Dicke model of 50 qubits with a diamagnetic term and a direct dipole coupling

N = 50 qubits with Pauli matrices X, Y, Z couple to an untruncated mode through q = a + a† and y = ΣXᵢ/√N. In units of a's quantum,
H = a†a + 0.25ΣZᵢ + 0.25q² + 0.2qy − 0.1y².
Enclose the ground energy E over all spin sectors, and ⟨q²⟩.

Bounds and percentage ranges are rounded outwards (lower ends down, upper ends up), and product states' energies are rounded up. Gaps and percentage errors come from the printed numbers.

With |A|² = A†A, a†a = |a − a†|²/4 + q²/4 − 1/2, so the commuting coordinates x = (q, y) have the potential xᵀKx/4, with K = [2, 0.4; 0.4, −0.4]. The qubits' splitting is Δ = 0.5. If their total spin were an oscillator (Holstein–Primakoff), the squared frequencies would be the eigenvalues of diag(1, 0.5)(K + diag(0, 0.5)), so z² − 2.05z + 0.02 = 0 and z ≈ 0.00980, 2.04. The unrounded roots estimate E as (Σ√z − 1.5)/2 − 12.5 ≈ −12.4863. A product state with ⟨X⟩ = 0, and each mode in its best Gaussian state, gives E ≤ −12.3928. Ritz's method on 3321 permutation-symmetric states about it gives E ≤ −12.4710, a gain of C ≈ 0.0782.

From below, subtract |A|²/4 for one operator A on each mode and each qubit, as if the ground state were a Gaussian in x.
For a: A = (a − a†) + 1.403q + 0.255y. Its commutator leaves (1.403 − 1)/2 = 0.2015.
For a qubit: A = −icY + 0.723(X − y/√50) + (0.176q + 0.24y)/√50. Its own X has the weight 0.723 + (0.24 − 0.723)/50 = 0.71334, so c = 0.5/0.71334 ≈ 0.70093 makes the commutator supply 0.25Z. In the sum over the group, Σ(X − y/√N)² = N − y² and its cross terms cancel, so the group costs 50(c² + 0.723²)/4 ≤ 12.6754.
Let W's rows be the linear forms in x that end each A. What is left of K is
K + diag(0, 0.723²) − WᵀW = [0.000615, −0.000005; −0.000005, 0.000104].
That is positive semidefinite, with the nonzero pivots 6.2e-4, 1.0e-4, so E ≥ 0.2015 − 12.6754 = −12.4739.

With more digits, and with parts of W left out:
restriction | lower bound | gap/C | time
no x in the mode's A (adiabatic) | −13.136 | 8.5 | 9 ms
W diagonal | −12.795 | 4.1 | 9 ms
no q in the qubits' A | −12.4798 | 0.11 | 10 ms
no y in the mode's A | −12.684 | 2.7 | 10 ms
no restriction | −12.4737 | 0.035 | 10 ms
The oscillator estimate is too low by 16% to 20% of C.

Re-optimized squares give H + 0.05q² ≥ −12.4341 and H − 0.05q² ≥ −12.5166. Subtracting E ≤ −12.471 and dividing shows 0.738 ≤ ⟨q²⟩ ≤ 0.912 in the ground state, where a's vacuum has 1.

With one thing changed, and C taken afresh in each row:
change | product state's ⟨X⟩ | its energy | oscillator estimate | E | gap/C
mode–qubit couplings × 0.25 | 0 | −12.39289 | −12.43354 | [−12.43065, −12.43022] | 0.012
× 0.5 | 0 | −12.39289 | −12.44135 | [−12.43774, −12.43714] | 0.014
× 0.75 | 0 | −12.3928 | −12.4564 | [−12.4510, −12.4498] | 0.021
× 1.5 | 0.486 | −12.506 | unstable | [−12.635, −12.592] | 0.50
× 2 | 0.712 | −13.181 | unstable | [−13.300, −13.223] | 1.8
each N × 4 | 0 | −49.8928 | −49.9863 | [−49.9821, −49.9804] | 0.019
each N × 20 | 0 | −249.89289 | −249.98632 | [−249.98537, −249.98482] | 0.0060